An acceptor in a spherical valence band in an exchange field

The Luttinger parameters are γ₁ = 1 and γ₂ = γ₃ = 0.25. With spin-3/2 matrices J, in effective atomic units, H = 0.8125p² − 0.25(p·J)² − 0.2J_z − 1/r. Enclose E, the lowest level with F_z = L_z + J_z = 3/2 and even parity, in the 3D continuum.

Bounds are rounded outwards (lower ones down, upper ones up). Gaps and percentages come from the printed numbers.

The bands' inverse masses are 0.5 and 1.5. At p = 0 the states J_z = 3/2, 1/2, −1/2, −3/2 have energies −0.3, −0.1, 0.1 and 0.3, so the lowest edge is E₀ = −0.3. The kinetic energy is ½p·Gp for a 12×12 matrix G, whose symmetric choice has eigenvalues 0 (×4), 1.25 (×6) and 2.25 (×2). The momenta commute, so ½iε_abc J_c can be added to G_ab for free, which makes them 0.5 (×10) and 3.5 (×2).

The kinetic energy is at least 0.25p², and the sector's lowest Coulomb level has n = 1, so E ≥ −1/(2·0.5·1²) − 0.3 ≥ −1.3000. From above, the trial function e^(−λr) with nℓ, m, spin = 1s, 0, 3/2 has ⟨H⟩ = 0.5λ² − λ − 0.3, and λ = 1 gives E ≤ −0.8.

To prove E ≥ ε, show that H − ε has no negative eigenvalue. For a share t of the kinetic energy, write H − ε = [t(p² + λ²)/2 − 1/r] + W. The bracket is diagonal in the Sturmians, which are Coulomb functions with the common exponent λ and ⟨1/r⟩ = 1. Its entries are tλn − 1, with n = radial nodes + ℓ + 1, so only the first few are negative. W is a sum of squares ‖Xψ‖². Projecting each Xψ on a few Sturmians can only lower it, and leaves a finite matrix (Bazley–Fox).

Take t = 0.49, λ = 1.7 and ε = −1.0081, so that W = ½p·(G − 0.49)p + diag(0.00005, 0.20005, 0.40005, 0.60005). Drop the last term, which is positive. Let c₁ to c₁₀ be ψ's coefficients on (nℓ, m, spin) = (1s, 0, 3/2), (2s, 0, 3/2), (3s, 0, 3/2), (3d, 2, −1/2), (3d, 1, 1/2), (3d, 0, 3/2), (4s, 0, 3/2), (4d, 2, −1/2), (4d, 1, 1/2), (4d, 0, 3/2). The bracket is nonnegative on all others, and on these it gives
  −0.167c₁² + 0.666c₂² + 1.499c₃² + 1.499c₄² + 1.499c₅² + 1.499c₆² + 2.332c₇² + 2.332c₈² + 2.332c₉² + 2.332c₁₀².
Projected on n ≤ 3, the term in p·(G − t)p adds
  0.3902(c₁ + (√2/3)c₂ − (√3/3)c₃ + 1.132c₄ − 1.132c₅ + (50√6/153)c₆ − (1/3)c₇ + 0.4622c₈ − 0.4622c₉ + 0.3268c₁₀)²
  + 0.4335(c₂ − (√2/2)c₇ + (50/51)c₈ − (50/51)c₉ + (25√2/51)c₁₀)²
  + 0.02020(c₄ − (50/101)c₅ + (25√2/101)c₆ + (√6/6)c₈ − 0.2021c₉ + 0.1429c₁₀)²
  + 0.01525(c₅ − 0.2341c₆ + (√6/6)c₉ − 0.09559c₁₀)²
  + 0.01189(c₆ + (√6/6)c₁₀)²
  + 0.01683(c₈ − (50/101)c₉ + (25√2/101)c₁₀)²
  + 0.01271(c₉ − 0.2341c₁₀)²
  + 0.009907(c₁₀)².
The sum has the diagonal 0.223, 1.19, 1.63, 2.02, 2.02, 1.76, 2.59, 2.85, 2.85, 2.60. Eliminating c₁₀ down to c₁ gives the pivots 2.60, 2.80, 2.73, 2.50, 1.75, 1.92, 1.83, 1.57, 0.968, 0.027. With no negative pivots, E ≥ −1.0081.

Now every square is projected on n ≤ N + 1 and ℓ ≤ max ℓ + 1. The upper bound is Rayleigh–Ritz's on n ≤ N, with its own λ, and both are checked in interval arithmetic.
N | max ℓ | functions | λ | t | lower | upper | gap/binding | seconds, given λ
1 | 0 | 1 | 1.7 | 0.47 | −0.994 | −0.80 | 0.31 | 0.1
2 | 1 | 2 | 1.6 | 0.49 | −0.955 | −0.80 | 0.25 | 0.1
3 | 2 | 6 | 1.6 | 0.49 | −0.940 | −0.9192 | 0.033 | 0.1
5 | 4 | 18 | 1.6 | 0.49 | −0.9324 | −0.9270 | 0.0086 | 0.1
7 | 5 | 34 | 1.6 | 0.49 | −0.9304 | −0.92831 | 0.0033 | 0.1
10 | 6 | 74 | 1.6 | 0.49 | −0.92941 | −0.92858 | 0.0013 | 0.1
14 | 7 | 122 | 1.6 | 0.49 | −0.92900 | −0.928669 | 5.3e-4 | 0.2
20 | 8 | 242 | 1.6 | 0.49 | −0.92882 | −0.928693 | 2.0e-4 | 0.4
28 | 10 | 442 | 1.6 | 0.49 | −0.928743 | −0.928696 | 7.5e-5 | 0.7
36 | 12 | 698 | 1.6 | 0.49 | −0.928720 | −0.928697 | 3.7e-5 | 2
The binding energy obeys 0.628697 ≤ E₀ − E ≤ 0.628720, and relative gaps use its lower end. The earlier lower bounds fall short of the best upper one by 59% (heaviest mass) and 13% (the worked projection).

Keeping only the lowest angular momenta, at N = 20 and the same λ, with t searched afresh:
max ℓ | its weight in ψ at N = 36 (uncertified) | lower | upper
0 | 0.9167 | −0.952 | −0.79
2 | 0.0832 | −0.92884 | −0.92857
4 | 5.2e-5 | −0.92882 | −0.928693
6 | 3.5e-9 | −0.92882 | −0.928693

The best Ritz function's moments (uncertified), with the first trial's in brackets, are ⟨1/r⟩ ≈ 1.29 (1.00), ⟨r⟩ ≈ 1.20 (1.50), ⟨p²⟩ ≈ 1.99 (1.00), ⟨J_z⟩ ≈ 1.42 (1.50) and ⟨J_z²⟩ ≈ 2.13 (2.25).

Varying the coefficient of −J_z:
coefficient of −J_z | E₀ | binding at least | at most
0 | 0 | 0.64926 | 0.64932
0.1 | −0.15 | 0.63774 | 0.63780
0.2 | −0.3 | 0.62869 | 0.62872
0.4 | −0.6 | 0.61514 | 0.61519
0.8 | −1.2 | 0.59776 | 0.59782

The sector's lowest level of H + gJ_z is concave in g, and its slope is the mean ⟨J_z⟩. So the chords between lower bounds at ±g and E ≤ −0.928697 enclose that mean.
g | lower at g | lower at −g | mean ≥ | ≤
0.06 | −0.843910 | −1.014128 | 1.413 | 1.424
0.006 | −0.920210 | −0.937236 | 1.4145 | 1.4232
0.0006 | −0.927869 | −0.929572 | 1.380 | 1.459